Cutting a ring of 13 sites into fragments: lower bounds in the Hubbard model

The 13 sites have one orbital each, and the 13 bonds are 1–2–…–13 and 1–13. The Hamiltonian is H = −t Σ hᵢⱼ + U Σ nᵢ↑nᵢ↓, where hᵢⱼ = Σσ (c†ᵢσ cⱼσ + h.c.) hops along a bond. Here t = −1 and U = 4, so energies are in units of |t|.

We bound E₀, the lowest energy of this finite lattice model with 13 electrons, using interacting pieces of at most four sites.

Bounds are rounded outwards (lower ones down, upper ones up). Gaps and percentages come from the printed numbers.

From above, the best determinant found gives −5.719 and a matrix-product state of bond dimension 200 gives E₀ ≤ −7.356, with a hopping energy of −12.5. For a lower bound, put xᵢ = nᵢ − 1 and qᵢ = xᵢ²/2. Since Σxᵢ = 0, the on-site terms equal 4Σqᵢ, and any multiple μΣxᵢ can be subtracted. If H is cut into pieces, E₀ is at least the sum of their lowest eigenvalues, each taken over all electron numbers N and spins S (Anderson's bound).

Start with the stars (a site and its neighbours). Each term is shared equally among those of the 13 pieces that contain it. Here μ = 0. Like pieces share a row.

piece | how many | N, S | energy ≥
(1/2)(h₁₂ + h₂₃) + (4/3)(q₁ + q₂ + q₃) | 13 | 3, 1/2 | −0.7932

So E₀ ≥ −13×0.7932 = −10.3116. The pieces' ground states disagree: ⟨q₁⟩ is 0.087 in {1, 2, 3} but 0.143 in {1, 2, 13} (the symmetry-averaged trial state has 0.099). Moving a little of a term to the piece where it contributes the higher energy raises the sum.

The next table tunes the shares, then adds a free-electron piece that spans the whole graph (its minimum is −Σ|one-electron levels|), and then lets overlapping pieces trade terms Sᵢ·Sⱼ, xᵢxⱼ and longer hops that cancel in the sum. Each entry has its own tuned μ.

pieces | how many | sites in each | equal | tuned | free piece | trades | gap/hopping energy | seconds
bonds | 13 | 2 | −16.07 | −16.07 | −13.46 | −13.46 | 49% | 0.05
stars | 13 | 3 | −10.32 | −9.37 | −9.37 | −9.37 | 16% | 0.09
connected sets of four | 13 | 4 | −10.18 | −8.85 | −8.85 | −8.34 | 7.9% | 0.2

For the connected sets of four, the three steps remove 47%, 0% and 18% of the equal shares' gap.

Here is a whole certificate on the connected sets of four, with the shares from the column “trades” rounded. Here μ = 0.06. Copies are images under the symmetries of H. A piece's slack is its mean in the symmetry-averaged trial state less its bound.

piece | copies | N, S | energy ≥ | slack
0.29(h₁₂ + h₃₄) − 0.01(h₁₃ + h₂₄) + 0.06h₁₄ + 0.37h₂₃ − 0.03(q₁ + q₄) + 2.03(q₂ + q₃) − 0.02(x₂ + x₃) − 0.25(x₁x₂ + x₃x₄) + 0.5x₂x₃ − 0.06(S₁·S₂ + S₃·S₄) + 0.12S₂·S₃ | 13 | 2, 0 | −0.568 | 0.061
0.05(h₁₂ + h₁,₁₃ + h₂₃ + h₃₄ + h₄₅ + h₅₆ + h₆₇ + h₇₈ + h₈₉ + h₉,₁₀ + h₁₀,₁₁ + h₁₁,₁₂ + h₁₂,₁₃) + 0.02(h₁₃ + h₁,₁₂ + h₂₄ + h₂,₁₃ + h₃₅ + h₄₆ + h₅₇ + h₆₈ + h₇₉ + h₈,₁₀ + h₉,₁₁ + h₁₀,₁₂ + h₁₁,₁₃) − 0.06(h₁₄ + h₁,₁₁ + h₂₅ + h₂,₁₂ + h₃₆ + h₃,₁₃ + h₄₇ + h₅₈ + h₆₉ + h₇,₁₀ + h₈,₁₁ + h₉,₁₂ + h₁₀,₁₃) − 0.02(x₁ + x₂ + x₃ + x₄ + x₅ + x₆ + x₇ + x₈ + x₉ + x₁₀ + x₁₁ + x₁₂ + x₁₃) | 1 | free | −1.157 | 0.395

So E₀ ≥ −13×0.568 − 1.157 = −8.541. The slacks of all copies add up to 1.188, which is this certificate's gap up to rounding, and 67% of that lies in the piece on {1, 2, 3, 4} and its images. The best entry in the table of all the cuts gives −8.34 ≤ E₀ ≤ −7.356.